Three to six bosons with a Morse potential: energy bounds

N bosons move in the three-dimensional continuum at zero total momentum, with H = Σpᵢ²/2m + Σv(rᵢⱼ) and
v(r) = 16 exp(−2r) − 8 exp(−r).
Units are ħ = m = 1. Bound the ground-state energy E for N = 3 to 6, and decide which clusters are stable.

Bounds and ranges are rounded outwards (lower ends down, upper ends up), with pair levels rounded down, and ⟨h⟩ and its terms up. Percentages come from the printed numbers, and those after ≤ are rounded up.

Pair bounds. E is at least the number of pairs times the lowest level of h = −a∇² + v. Dropping each pair's overall motion gives a = 1/(N − 1); the Hall–Post identity Σ(pᵢ − pⱼ)² = NΣpᵢ² − (Σpᵢ)² drops nothing and gives a = 2/N. From above, exp(−Σrᵢⱼ²/2Ns) gives each pair ⟨h⟩ = 3a/4s + ⟨v⟩. Percentages are gaps to the best upper bound, relative to its size.

N = 3. With a = 0.5, E ≥ 3 × (−0.4136) = −1.2408 (23%); with a ≈ 0.6667, E ≥ 3 × (−0.3424) = −1.0272 (2.2%, 0.02 s). At s = 2.19, E ≤ 3 × (0.2284 − 0.5462) = −0.9534; a function of Σrᵢⱼ² reaches −0.9689.

N = 4. With a ≈ 0.3333, E ≥ 6 × (−0.5044) = −3.0264 (27%); with a = 0.5, E ≥ 6 × (−0.4136) = −2.4816 (3.8%, 0.03 s). At s = 1.91, E ≤ 6 × (0.1964 − 0.5754) = −2.2740; a function of Σrᵢⱼ² reaches −2.2941.

N = 5. With a = 0.25, E ≥ 10 × (−0.562) = −5.620 (27%); with a = 0.4, E ≥ 10 × (−0.465) = −4.650 (5.3%, 0.02 s). At s = 1.75, E ≤ 10 × (0.1715 − 0.5915) = −4.2000; a function of Σrᵢⱼ² reaches −4.2311.

N = 6. With a = 0.2, E ≥ 15 × (−0.603) = −9.045 (28%); with a ≈ 0.3333, E ≥ 15 × (−0.505) = −7.575 (6.8%, 0.02 s). At s = 1.65, E ≤ 15 × (0.1516 − 0.6010) = −6.7410; a function of Σrᵢⱼ² reaches −6.7882.

Upper bounds from sums of K Gaussians exp(−Σcᵢⱼrᵢⱼ²), symmetrized as needed:
system | K | E ≤ | gap to the best lower bound | time
N = 3 | 1 | −0.953 | 7.4% | 0.02 s
N = 3 | 4 | −1.004 | 2.3% | 0.2 s
N = 3 | 12 | −1.005 | 2.2% | 0.5 s
N = 3 | 32 | −1.005 | 2.2% | 4.1 s
N = 4 | 1 | −2.274 | 8.7% | 0.02 s
N = 4 | 4 | −2.390 | 3.8% | 0.4 s
N = 4 | 10 | −2.391 | 3.8% | 2.7 s
N = 4 | 24 | −2.391 | 3.8% | 14 s
N = 5 | 1 | −4.201 | 10% | 0.04 s
N = 5 | 2 | −4.405 | 5.5% | 1.0 s
N = 5 | 6 | −4.417 | 5.3% | 5.8 s
N = 5 | 14 | −4.417 | 5.3% | 51 s
N = 6 | 1 | −6.743 | 12% | 0.5 s
N = 6 | 2 | −7.066 | 7.2% | 12 s
N = 6 | 4 | −7.089 | 6.9% | 49 s
N = 6 | 7 | −7.093 | 6.8% | 139 s
Temple's inequality is not used, as it needs ⟨H²⟩, which for this potential and these states was not available in closed form.

Uncertified moments, in h's lowest level / in the last trial state:
N | ⟨T⟩ | rms r | R: probability of r < R
3 | 0.7674 / 0.7482 | 2.530 / 2.531 | 1.2: 0.100 / 0.105; 2.2: 0.506 / 0.495; 4.1: 0.946 / 0.948
4 | 1.429 / 1.336 | 2.300 / 2.333 | 1.2: 0.114 / 0.125; 2: 0.485 / 0.467; 3.7: 0.951 / 0.946
5 | 2.227 / 1.995 | 2.164 / 2.223 | 1.1: 0.090 / 0.108; 1.9: 0.480 / 0.457; 3.4: 0.949 / 0.935
6 | 3.147 / 2.706 | 2.073 / 2.151 | 1.1: 0.094 / 0.117; 1.9: 0.516 / 0.483; 3.2: 0.948 / 0.925
Dividing ⟨h⟩'s excess by h's even-parity gap bounds the chance that a pair is outside that level: (−0.33500 + 0.3424)/0.3424 ≤ 2.2% for N = 3, (−0.39850 + 0.4136)/0.4136 ≤ 3.7% for N = 4, (−0.4417 + 0.465)/0.462 ≤ 5.1% for N = 5 and (−0.4728 + 0.505)/0.487 ≤ 6.7% for N = 6.

Results. Two particles have energy in [−0.23533, −0.23532]. For N = 3, −1.0272 ≤ E ≤ −1.005: it is 0.769 to 0.792 below its lowest break-up threshold. For N = 4, −2.4816 ≤ E ≤ −2.391: it is 1.36 to 1.48 below its lowest break-up threshold. For N = 5, −4.650 ≤ E ≤ −4.417: it is 1.93 to 2.26 below its lowest break-up threshold. For N = 6, −7.575 ≤ E ≤ −7.093: it is 2.44 to 3.16 below its lowest break-up threshold.